Sturmian bounds for H₁₄¹³⁺ as a 14-gon

Nuclei 1–14, each of charge 1, are fixed in order around a regular 14-gon of side 0.5 about the origin of the xy plane, with 1 on the x axis. An electron in ℝ³, at distances r₁, …, r₁₄ from them, has H = −½Δ − 1/r₁ − … − 1/r₁₄ in atomic units. We enclose its ground energy E.

Bounds are rounded outwards (lower ones down, upper ones up). Gaps come from the printed bounds.

The point group D₁₄h makes all 14 sites equivalent. The table gives the distances Rᵢⱼ, the potential of the other charges Zⱼ, and ⟨H⟩ (rounded up) in each nucleus's own 1s orbital. Distances, overlaps and matrices are shown rounded, but used unrounded.
site | to 1–14 | Σ Zⱼ/Rᵢⱼ | 1s energy
1 | 0.5 (×2), 0.975 (×2), 1.40 (×2), 1.76 (×2), 2.02 (×2), 2.19 (×2), 2.25 | 11.0 | −8.27
Site 1 gives E ≤ −8.27, and merging all 14 units of charge gives E ≥ −98.

In the inner product of −½Δ + k²/2, k/rᵢ = Σₙ Pᵢₙ/n, where Pᵢₙ projects on the n² Sturmians of shell n about site i (hydrogen orbitals, all with exponent k). So H ≥ −k²/2 exactly when K = Σ ZᵢPᵢₙ/n is at most k (Birman–Schwinger). Past shell N, replacing 1/n by 1/(N+1) raises K and gives a lower bound on E, while replacing it by 0 gives an upper bound. As Σₙ Pᵢₙ = 1, either leaves a finite matrix.

For N = 1, K ≤ 7 + ½Σ ZᵢPᵢ₁, and that sum's nonzero eigenvalues are those of Mᵢⱼ = S(Rᵢⱼ)Zⱼ, with the overlap S(R) = (1+kR)e^(−kR). For a positive v, the top one lies between the least and greatest (Mv)ᵢ/vᵢ (Collatz–Wielandt). At k = 7.7, S(0.5) = 0.103, S(0.975) = 0.0047 and the rest are under 0.0005. Each row sums to 1 + 2×0.103 + 2×0.0047 + …, which unrounded is at most 1.217. So K ≤ 7 + 1.217/2 ≤ 7.7, and E ≥ −29.645.
For the upper bound, K ≥ Σ ZᵢPᵢ₁. At k = 2.9, S(0.5) = 0.575, S(0.975) = 0.226, S(1.40) = 0.087, S(1.76) = 0.037, S(2.02) = 0.019, S(2.19) = 0.013 and S(2.25) = 0.011. Each row sums to 1 + 2×0.575 + 2×0.226 + 2×0.087 + 2×0.037 + 2×0.019 + 2×0.013 + 0.011, which unrounded is at least 2.926. So K reaches 2.926 ≥ 2.9, and E ≤ −4.205.

For N = 2, K ≤ 14/3 + Σ Zᵢ(2Pᵢ₁/3 + Pᵢ₂/6). The ground state is positive, hence symmetric, which leaves 3 functions: the 1s, the 2s and the 2p that points away from the centroid, each summed over equivalent sites and divided by the root of their number. With w = kR, overlaps along a bond are e^(−w) times −2w²/3 (1s, 2s), 1+w−2w²/3+w³/3 (2s, 2s), 2w(1+w)/3 (1s, facing 2p), w(1+w−w²)/3 (2s, facing 2p), 1+w−w³/3 (parallel 2pσ) and 1+w+w²/3 (2pπ). At k = 5.8, let G be the Gram matrix, and d be 5.8 − 14/3 divided by 2Zᵢ/3 or Zᵢ/6. Then G ≤ diag(d) proves K ≤ k.
G | 1s | 2s | 2p | d
1s | 1.482 | −0.800 | −0.286 | 1.7
2s | −0.800 | 2.146 | 0.339 | 6.8
2p | −0.286 | 0.339 | 1.973 | 6.8
diag(d) − G has the positive pivots 0.218, 1.71 and 3.32, so E ≥ −16.82.

More shells, with k tuned, give these bounds in interval arithmetic. Only functions invariant under D₁₄h are needed, as the ground state is positive.
N | functions | tail 14/(N+1) | lower | upper | gap/(−E) | time
1 | 1 | 7 | −29.0 | −4.2 | 217% | 10 ms
2 | 3 | 14/3 | −16.7 | −6.3 | 91% | 10 ms
3 | 7 | 7/2 | −13.2 | −8.2 | 44% | 10 ms
4 | 13 | 14/5 | −12.0 | −9.8 | 19% | 10 ms
6 | 34 | 2 | −11.48 | −11.14 | 3.0% | 10 ms
8 | 70 | 14/9 | −11.430 | −11.353 | 0.67% | 20 ms
12 | 203 | 14/13 | −11.416 | −11.402 | 0.12% | 70 ms
16 | 444 | 14/17 | −11.4136 | −11.4087 | 0.043% | 0.3 s
20 | 825 | 2/3 | −11.4128 | −11.4103 | 0.022% | 1.2 s
From N = 12 to 20 the gap falls like N^−3.4. The upper bound passes site 1's −8.27 by N = 4. An uncertified Ritz calculation in 638 Gaussians gives −11.4115.

A cut only misprices the weight beyond it. Here, uncertified, are the N = 20 trial state's weights ⟨Pᵢₙ⟩ in percent, the Gaussians' ⟨1/rᵢ⟩ = −∂E/∂Zᵢ, and the same derivative of the N = 2 lower bound.
site | n=1 | 2 | 3 | 4 | 5 | 6 | n>6 | ⟨1/rᵢ⟩ | at N=2
1 | 8.1 | 16.4 | 20.0 | 20.1 | 17.2 | 10.6 | 7.6 | 0.942 | 2.00
So ⟨−½Δ⟩ ≈ −11.41 + 14×0.942 ≈ 1.8.

Multiplying every length by t, at N = 20, with the nuclear repulsion U ≥ 76.74/t:
t | E | gap/(−E) | E + U at least
0.25 | [−33.4495, −33.4480] | 0.0045% | 273
0.5 | [−20.1017, −20.1000] | 0.0085% | 133
0.75 | [−14.5088, −14.5067] | 0.014% | 87.8
1 | [−11.4128, −11.4103] | 0.022% | 65.3
1.25 | [−9.4412, −9.4381] | 0.033% | 51.9
1.5 | [−8.0735, −8.0697] | 0.047% | 43.0
2 | [−6.2978, −6.2922] | 0.089% | 32.0
E rises with t (Lieb–Simon), so each row's lower bound holds out to the next, starting from −98 at t = 0. That keeps E + U above hydrogen's −0.5 for all t ≤ 2.